How densely can fermions fill a Landau level with some angular momenta forbidden?

Fermions with two flavours occupy one Landau level of the infinite plane, with magnetic length 1, and m is a pair's relative angular momentum. We bound the greatest filling ν, in particles per flux quantum, at which (a) no pair has m = 1; (b) no pair has m = 1, 2 or 4; (c) no pair has m = 1, 2, 3 or 4.

Ceilings on ν are rounded up, and ratios come from the printed numbers.

The guiding centres Rⱼ have a structure factor s = ⟨|Σⱼ exp(ik·Rⱼ)|²⟩/N ≥ 0, averaged over angles and without the mean density's peak. Write x = k² and [f] = ∫s f exp(−x/2) dx. A particle has on average aₘ = 2ν − 2(−1)ᵐ + [Lₘ] ≥ 0 partners of relative angular momentum m, with Laguerre's Lₘ(x). Swapping a pair's flavours gives −(−1)ᵐ, so the SU(2) generators' structure factor, also nonnegative, has moments [Lₘ]′ = 3 − (3/2)aₘ for even m and −3 + (1/2)aₘ for odd m. A nonnegative function has a nonnegative moment, and adding amplitudes until only ν is left caps ν. Interval arithmetic proves each inequality for all x ≥ 0.

(a) a₁ = 0. Halperin's state, with powers 3 (like) and 2 (unlike), reaches ν = 2/5.
W = 0.6255L₀ + 0.249L₁ + 0.126L₂ − 0.001L₃ = 0.9995 − 0.498x + 0.123x²/2 + 0.001x³/6 ≥ 0
Y = 0.417L₀ + 0.166L₁ + 0.084L₂ = 0.667 − 0.334x + 0.084x²/2 ≥ 0

x | 0.5 | 1 | 2 | 4 | 7 | 10 | 15
W | 0.766 | 0.563 | 0.251 | 0.002 | 0.584 | 2.336 | 7.930
Y | 0.511 | 0.375 | 0.167 | 0.003 | 0.387 | 1.527 | 5.107

So 0 ≤ [W] + [Y]′ + 0.001a₃ = 2.012 − 1.999ν, and ν ≤ 1.0066.

(b) a₁ = a₂ = a₄ = 0. Laughlin's Π(zᵢ − zⱼ)³, in one flavour, reaches ν = 1/3.
W = 0.42L₀ + 0.239L₁ + 0.2135L₂ − 0.0075L₃ + 0.136L₄ = 1.001 − (19/16)x + 1.007x²/2 − 0.5365x³/6 + 0.136x⁴/24 ≥ 0
Y = 0.28L₀ + 0.12L₁ + 0.049L₂ + 0.015L₃ + 0.004L₄ = 0.468 − 0.279x + 0.118x²/2 − 0.031x³/6 + 0.004x⁴/24 ≥ 0

x | 0.5 | 1 | 2.4 | 4.6 | 5.5 | 7 | 12.9
W | 0.522 | 0.233 | 0.003 | 0.026 | 0.009 | 0.296 | 34.44
Y | 0.343 | 0.243 | 0.072 | 0.005 | 0.011 | 0.034 | 0.211

So 0 ≤ [W] + [Y]′ = 1.67 − 2.002ν, and ν ≤ 0.8342.

(c) a₁ = a₂ = a₃ = a₄ = 0. Laughlin's Π(zᵢ − zⱼ)⁵, in one flavour, reaches ν = 1/5.
W = 0.4305L₀ + 0.229L₁ + 0.1815L₂ + 0.098L₃ + 0.061L₄ = 1 − 1.13x + 0.8415x²/2 − 0.342x³/6 + 0.061x⁴/24 ≥ 0
Y = 0.287L₀ + 0.142L₁ + 0.071L₂ + 0.028L₃ + 0.01L₄ = 0.538 − 0.408x + 0.215x²/2 − 0.068x³/6 + 0.01x⁴/24 ≥ 0

x | 0.5 | 1 | 2.2 | 3.6 | 9.1 | 10.4 | 15
W | 0.533 | 0.236 | 0.003 | 0.152 | 0.035 | 0.373 | 15.02
Y | 0.359 | 0.227 | 0.050 | 0.004 | 0.044 | 0.048 | 1.449

So 0 ≤ [W] + [Y]′ = 1.286 − 2ν, and ν ≤ 0.6430.

Optimized ceilings on ν follow, first from the pair constraints up to a given m, and last with one group of them left out.

Constraints | (a) | (b) | (c) | Time
m ≤ 1 | 2.0001 | – | – | <0.01 s
m ≤ 3 | 1.0001 | – | – | 0.03 s
m ≤ 4 | – | 0.8266 | 0.6346 | 0.04 s
m ≤ 5 | 0.9654 | 0.8266 | 0.6346 | 0.04 s
m ≤ 7 | 0.9431 | 0.8006 | 0.6290 | 0.06 s
m ≤ 11 | 0.9383 | 0.7731 | 0.6194 | 0.09 s
m ≤ 15 | 0.9376 | 0.7530 | 0.6167 | 0.2 s
m ≤ 19 | 0.9365 | 0.7519 | 0.6164 | 0.2 s
m ≤ 18 without aₘ ≥ 0 | 0.9493 | 0.7846 | 0.6261 | –

So the greatest filling lies (a) between 2/5 and 0.9365, a ratio of 2.34; (b) between 1/3 and 0.7519, a ratio of 2.26; (c) between 1/5 and 0.6164, a ratio of 3.08. With pair constraints alone, the relaxations' optima begin with these uncertified amplitudes, where 0 means under 0.0005:

m | 0 | 1 | 2 | 3 | 4 | 5 | 6 | 7 | 8 | 9
(a) aₘ | 1.39 | 0 | 0.30 | 6.40 | 2.14 | 3.07 | 0 | 0 | 0 | 1.24
(b) aₘ | 1.45 | 0 | 0 | 3.43 | 0 | 2.74 | 3.19 | 2.46 | 0.35 | 3.31
(c) aₘ | 1.32 | 0 | 0 | 0 | 0 | 6.82 | 2.29 | 2.05 | 0 | 0